Lower bounds from smaller clusters, for α α π⁻ μ⁻ μ⁻

Five point charges move in continuous three-dimensional space, with H = Σ pᵢ²/2mᵢ + Σᵢ<ⱼ qᵢqⱼ/rᵢⱼ and ħ = 1. Particles 1 to 5 are α, α, π⁻, μ⁻, μ⁻, with charges +2, +2, −1, −1, −1 and masses 35.28, 35.28, 1.321, 1, 1 in muon masses, so that energies are in muonic hartree. Only Coulomb forces act, and nothing decays. E is the bottom of the spectrum, at zero total momentum, with identical particles symmetric in space. Labels such as 13 name groups of particles. Bound E by splitting H.

Bounds are rounded outwards (lower ones down, upper ones up). Gaps, and percentages of them, come from the printed numbers.

If H is split into pieces, E is at least the sum of their ground energies. An attraction −g/r with kinetic energy νk²/2, where the momentum k is conjugate to the separation, has the ground energy −g²/(2ν). An isolated pair has ν = 1/mᵢ + 1/mⱼ:
attracting pairs | g | ν | energy alone
13, 23 | 2 | 1/35.28 + 1/1.321 | −2.547
14, 15, 24, 25 | 2 | 1/35.28 + 1 | −1.945

Drop the repulsions (12, 34, 35, 45) and divide each particle's kinetic energy equally among its attractions. Rounded down, the pairs get ν₁₃ = ν₂₃ = 0.3879; ν₁₄ = ν₁₅ = ν₂₄ = ν₂₅ = 0.5094, so E ≥ −½[2 × 4/0.3879 + 4 × 4/0.5094] ≥ −26.017. Better, particle 1 gives all to 13; 2 gives all to 23; 3 gives 0.5 to 13 and 0.5 to 23; 4 gives 0.5 to 14 and 0.5 to 24; 5 gives 0.5 to 15 and 0.5 to 25. Then ν₁₃ = ν₂₃ = 0.4068; ν₁₄ = ν₁₅ = ν₂₄ = ν₂₅ = 0.5, and E ≥ −½[2 × 4/0.4068 + 4 × 4/0.5] ≥ −25.833.

At zero total momentum p₁ can be eliminated, and any combination Σcₙpₙ with cⱼ − cᵢ = 1 (and c₁ = 0) is conjugate to the separation of i and j. A semidefinite program picks
k₁₃ = 0.172p₂ + p₃ + 0.095p₄ + 0.095p₅, ν₁₃ = 0.461
k₁₄ = 0.113p₂ + 0.063p₃ + p₄ + 0.063p₅, ν₁₄ = 0.569
k₁₅ = 0.113p₂ + 0.063p₃ + 0.063p₄ + p₅, ν₁₅ = 0.569
k₂₃ = −0.172p₂ + 0.828p₃ − 0.077p₄ − 0.077p₅, ν₂₃ = 0.461
k₂₄ = −0.113p₂ − 0.051p₃ + 0.887p₄ − 0.05p₅, ν₂₄ = 0.569
k₂₅ = −0.113p₂ − 0.051p₃ − 0.05p₄ + 0.887p₅, ν₂₅ = 0.569
To three decimals, Σνk² is 0.056p₂² + 0.785p₃² + 1.027p₄² + 1.027p₅² + 0.057p₂·p₃ + 0.056p₂·p₄ + 0.056p₂·p₅ + 0.056p₃·p₄ + 0.056p₃·p₅ + 0.056p₄·p₅, and twice the kinetic energy is 0.057p₂² + 0.785p₃² + 1.028p₄² + 1.028p₅² + 0.057p₂·p₃ + 0.057p₂·p₄ + 0.057p₂·p₅ + 0.057p₃·p₄ + 0.057p₃·p₅ + 0.057p₄·p₅. Unrounded, the latter minus the former is positive semidefinite. So E ≥ −½[2 × 4/0.461 + 4 × 4/0.569] ≥ −22.737.

A triple can also keep part of a repulsion. Each takes a positive part of the kinetic form, which fixes its three ν (rounded here, with their shares of the isolated values; the rest of each is spent in triples that lack that pair). Its energy is at least inf (hφ)/φ for its Hamiltonian h and any φ > 0 (Barta). Here log φ is a polynomial of 255 terms in compactified distances, and Bernstein expansions verify the infimum. With optimized shares:
134 (and likewise 135, 234, 235): potential −0.39/r₁₃ − 0.5/r₁₄ + 0.5/r₃₄, with ν₁₃ = 0.1055 (13%), ν₁₄ = 0.1730 (17%), ν₃₄ = 0.0987 (5.6%). Its pair 14 alone would have −0.7225, and the triple is above −0.7316.
145 (and likewise 245): potential −0.46/r₁₄ − 0.46/r₁₅ + 0.5/r₄₅, with ν₁₄ = 0.1546 (15%), ν₁₅ = 0.1546 (15%), ν₄₅ = 0.1322 (6.6%). Its pair 14 alone would have −0.6843, and the triple is above −0.6929.
123: potential −1.22/r₁₃ − 1.22/r₂₃ + 1.48/r₁₂, with ν₁₃ = 0.4560 (58%), ν₂₃ = 0.4560 (58%), ν₁₂ < 0.0001. Its pair 13 alone would have −1.632, and the triple is above −1.6749.
124 (and likewise 125): potential −1.04/r₁₄ − 1.04/r₂₄ + 1.26/r₁₂, with ν₁₄ = 0.4791 (47%), ν₂₄ = 0.4791 (47%), ν₁₂ < 0.0001. Its pair 14 alone would have −1.129, and the triple is above −1.1556.
So E ≥ −4 × 0.7316 − 2 × 0.6929 − 1.6749 − 2 × 1.1556 ≥ −8.299.

From above, 300 correlated Gaussians give E ≤ −5.886, in ball arithmetic. Relative to that energy:
pieces | E ≥ | gap | seconds
pairs, equal shares | −26.017 | 342% | –
pairs, tuned shares | −25.833 | 339% | –
pairs, mixed momenta | −22.737 | 286% | 0.03
triples | −8.299 | 41% | 91
Thus −8.299 ≤ E ≤ −5.886, from the row for triples. Triples close 86% of the gap that pairs leave.

The rest is uncertified. The triples' own trial energies add up to −8.181, so up to about 4.9% of their gap comes from bounding them, and the rest from the splitting. With the repulsions dropped, the best triples would give about −21.8. In the Gaussian state the repulsion is 4.04 (12), 2.18 (34, 35) and 1.01 (45), or 43% of the pairs' gap of 16.851. Each triple's mean in that state exceeds its bound. The last column is the loss, relative to |E|, of the best splitting without that triple and its copies.
triple | mean | excess, over all copies | loss without it
134 (×4) | −0.3925 | 1.3564 | 17%
145 (×2) | −0.3902 | 0.6054 | 6.2%
123 | −1.5598 | 0.1151 | 45%
124 (×2) | −0.9883 | 0.3346 | 81%

The relaxations' optimal ⟨1/r⟩, beside the Gaussian state's:
pairs | coupling | pairs' optimum | triples' optimum | Gaussians
12 | +4 | dropped | 0.77 | 1.01
13, 23 | −2 | 4.34 | 1.8 | 1.78
14, 15, 24, 25 | −2 | 3.51 | 1.6 | 1.48
34, 35 | +1 | dropped | 0.075 | 1.09
45 | +1 | dropped | 0.13 | 1.01